From DQG towards DQG+T1+T2, one inequality at a time: BeF at 2.8 Å, (9e, 8o)

The bond is stretched from 1.40 to 2.8 Å. H is the Coulomb Hamiltonian of 9 electrons in the 8 natural orbitals of a ²A₁ CASSCF/cc-pVDZ solution, with 2 inner orbitals (2 a₁) kept full. This finite model is defined by its integrals in double precision, and its lower bounds say nothing about the continuum.

Orbitals (C2v labels; main atomic weights; outer means beyond the valence shells):
1 (a₁): F 2sσ
2 (b₁), 3 (b₂): F 2pπ
4 (a₁): σ; Be 2s 64%, F 2p 36%
5 (a₁): σ*; F 2p 57%, Be 2s 35%
6 (a₁): Be 2pσ
7 (b₁), 8 (b₂): outer F pπ

The determinant Φ with occupations |22221000⟩ and unpaired spins up lies at −113.8900 hartree. E is H's lowest doublet eigenvalue, in millihartree (mEh) from there, and −E will be called the correlation energy. Starting from the DQG lower bound, how much does each short violated inequality of type T1 or T2 buy?

Energy bounds are rounded outwards (lower ones down, upper ones up). The gaps and percentages that follow come from the printed numbers.

⟨H⟩ is linear in the one- and two-electron density matrices (the moments), so its minimum under conditions that every state obeys is a lower bound, here certified in interval arithmetic. The minimizing moments are called the optimum. With annihilators a, occupations n = a†a and their total N, ⟨B†B⟩ ≥ 0 for any linear combination B of monomials aa (D), a†a† (Q) or a†a (G). For aaa (T1) or a†aa (T2), the three-electron terms cancel in ⟨B†B + BB†⟩ ≥ 0. With S_z = S = 1/2, the sum rules are ⟨X(N↑ − 5)⟩ = ⟨X(N↓ − 4)⟩ = ⟨XS₊⟩ = 0 for X = 1 or a†a.

Full CI (616 ²A₁ functions) gives a state Ψ with the leading weights |22221000⟩ 0.885, |22211100⟩ 0.075, |22201200⟩ 0.021, |21121011⟩ 0.0040, |20221020⟩ 0.0022, |22021002⟩ 0.0022 and occupations 1.999, 1.987, 1.987, 1.872, 1.004, 0.125, 0.013, 0.013. Ψ proves E ≤ −119.001 and is numerically exact, so a lower bound's gap to that is its own slack. DQG gives E ≥ −124.51, a gap of 4.6% of the correlation energy, and DQG+T1+T2 gives E ≥ −119.220 (0.18%, in 14 s). Each step below finds a few monomials that expose a violation in the last optimum, imposes the condition on all their combinations (a small block of its matrix), and minimizes again. Progress is given as a share of the way from DQG to DQG+T1+T2. Moments are uncertified, and those of the DQG optimum include the occupations 1.998, 1.978, 1.978, 1.868, 1.019, 0.130, 0.015, 0.015.

Step 1. The optimum violates T1 on orbitals 4 [σ], 5 [σ*] and 6 [Be 2pσ]. For B = a₆↓a₅↓a₄↓ (braces are anticommutators), {B†, B} = n₄↓n₅↓n₆↓ + (1−n₄↓)(1−n₅↓)(1−n₆↓) = 1 − n₄↓ − n₅↓ − n₆↓ + n₄↓n₅↓ + n₄↓n₆↓ + n₅↓n₆↓ has the mean 0.0001 in Ψ, but −0.0011 in that optimum. Then E ≥ −124.45, up by 0.06, and 1.1% of the way.

Step 2. The optimum violates T2 on orbitals 3 [F 2pπ] and 7, 8 [outer F pπ]. For B = a†₇↓a₈↓a₃↓, {B†, B} = n₃↓(1−n₇↓)n₈↓ + (1−n₃↓)n₇↓(1−n₈↓) = n₇↓ − n₃↓n₇↓ + n₃↓n₈↓ − n₇↓n₈↓ has the mean 0.0003 in Ψ, but −0.0007 in that optimum. Then E ≥ −124.43, up by 0.02, and 1.5% of the way.

Step 3. The optimum violates T1 on orbitals 2 [F 2pπ], 5 [σ*], 6 [Be 2pσ] and 7 [outer F pπ]. Take B₁ = a₇↓a₆↑a₂↑ and B₂ = a₇↑a₅↓a₂↑.
rounded mean of | Ψ | after step 2
{B₁†, B₁} = n₂↑n₆↑n₇↓ + (1−n₂↑)(1−n₆↑)(1−n₇↓) = 1 − n₂↑ − n₆↑ − n₇↓ + n₂↑n₆↑ + n₂↑n₇↓ + n₆↑n₇↓ | 0.0042 | 0.0047
{B₂†, B₂} = n₂↑n₅↓n₇↑ + (1−n₂↑)(1−n₅↓)(1−n₇↑) | 0.0003 | 0.0000
{B₁†, B₂} = [n₂↑ + (1−n₂↑)]a†₆↑a†₇↓a₇↑a₅↓ = a†₆↑a†₇↓a₇↑a₅↓ | 0.0004 | 0.0021
In the last column B₂ has a mean square of about zero, which by Cauchy–Schwarz leaves no room for such a cross term. For B = B₁ − 2B₂, ⟨B†B + BB†⟩ = 0.0047 + 4×0.0000 − 4×0.0021 = −0.0037, against 0.0038 in Ψ. Then E ≥ −124.43, with no visible gain.

Step 4. The optimum violates T2 on orbitals 3 [F 2pπ], 6 [Be 2pσ] and 8 [outer F pπ]. For B = a†₆↓a₈↑a₃↑, {B†, B} = n₃↑(1−n₆↓)n₈↑ + (1−n₃↑)n₆↓(1−n₈↑) = n₆↓ − n₃↑n₆↓ + n₃↑n₈↑ − n₆↓n₈↑ has the mean 0.0003 in Ψ, but −0.0009 in that optimum. Then E ≥ −124.42, up by 0.01, and 1.7% of the way.

Step 5. The optimum violates T2 on orbitals 2 [F 2pπ], 6 [Be 2pσ] and 7 [outer F pπ]. For B = a†₆↓a₇↑a₂↑, {B†, B} = n₂↑(1−n₆↓)n₇↑ + (1−n₂↑)n₆↓(1−n₇↑) = n₆↓ − n₂↑n₆↓ + n₂↑n₇↑ − n₆↓n₇↑ has the mean 0.0003 in Ψ, but −0.0010 in that optimum. Then E ≥ −124.35, up by 0.07, and 3.0% of the way.

Step 6. The optimum violates T1 on orbitals 3 [F 2pπ], 5 [σ*], 6 [Be 2pσ] and 8 [outer F pπ]. Take B₁ = a₈↑a₆↑a₃↓ and B₂ = a₈↑a₅↓a₃↑.
rounded mean of | Ψ | after step 5
{B₁†, B₁} = n₃↓n₆↑n₈↑ + (1−n₃↓)(1−n₆↑)(1−n₈↑) = 1 − n₃↓ − n₆↑ − n₈↑ + n₃↓n₆↑ + n₃↓n₈↑ + n₆↑n₈↑ | 0.0035 | 0.0079
{B₂†, B₂} = n₃↑n₅↓n₈↑ + (1−n₃↑)(1−n₅↓)(1−n₈↑) | 0.0003 | −0.0001
{B₁†, B₂} = [n₈↑ + (1−n₈↑)]a†₃↓a†₆↑a₅↓a₃↑ = a†₃↓a†₆↑a₅↓a₃↑ | −0.0003 | −0.0026
The last column's −0.0001 for B₂ is already impossible, and the cross term makes it worse. For B = B₁ + 2B₂, ⟨B†B + BB†⟩ = 0.0079 − 4×0.0001 − 4×0.0026 = −0.0029, against 0.0035 in Ψ. Then E ≥ −124.34, up by 0.01, and 3.2% of the way.

Step 7. The optimum violates T1 on orbitals 2 [F 2pπ], 5 [σ*], 6 [Be 2pσ] and 7 [outer F pπ]. Take B₁ = a₇↑a₆↑a₂↓ and B₂ = a₇↑a₅↓a₂↑.
rounded mean of | Ψ | after step 6
{B₁†, B₁} = n₂↓n₆↑n₇↑ + (1−n₂↓)(1−n₆↑)(1−n₇↑) = 1 − n₂↓ − n₆↑ − n₇↑ + n₂↓n₆↑ + n₂↓n₇↑ + n₆↑n₇↑ | 0.0035 | 0.0080
{B₂†, B₂} = n₂↑n₅↓n₇↑ + (1−n₂↑)(1−n₅↓)(1−n₇↑) | 0.0003 | 0.0004
{B₁†, B₂} = [n₇↑ + (1−n₇↑)]a†₂↓a†₆↑a₅↓a₂↑ = a†₂↓a†₆↑a₅↓a₂↑ | −0.0003 | −0.0030
In the last column the cross term's size exceeds the Cauchy–Schwarz limit √(0.0080×0.0004) = 0.0018. For B = B₁ + 2B₂, ⟨B†B + BB†⟩ = 0.0080 + 4×0.0004 − 4×0.0030 = −0.0024, against 0.0035 in Ψ. Then E ≥ −124.34, with no visible gain.

Step 8. The optimum violates T1 on orbitals 3 [F 2pπ] and 8 [outer F pπ]. For B = a₈↑a₃↓a₃↑, {B†, B} = n₃↑n₃↓n₈↑ + (1−n₃↑)(1−n₃↓)(1−n₈↑) = 1 − n₃↑ − n₃↓ − n₈↑ + n₃↑n₃↓ + n₃↑n₈↑ + n₃↓n₈↑ has the mean 0.0002 in Ψ, but −0.0004 in that optimum. Then E ≥ −124.32, up by 0.02, and 3.6% of the way.

Some later steps, taken in the same way:
step | type | the block's lowest eigenvalue | E ≥ | of the way | gap over −E
10 | T1 | −0.00040 | −124.26 | 4.7% | 4.4%
15 | T1 | −0.0018 | −124.14 | 7.0% | 4.3%
20 | T1 | −0.00035 | −124.00 | 9.6% | 4.2%
30 | T1 | −0.00021 | −123.70 | 15% | 3.9%
40 | T1 | −0.00022 | −123.61 | 17% | 3.9%

At step 10, withdrawing the block of step 1, 2, 3, 4, 5, 6, 7 or 8 would cost 0.09, 0.01, under 0.01, 0.05, 0.05, under 0.01, under 0.01 or 0.03 mEh. After step 40, the whole matrices still have an eigenvalue of −0.0021 in T1 and −0.0045 in T2.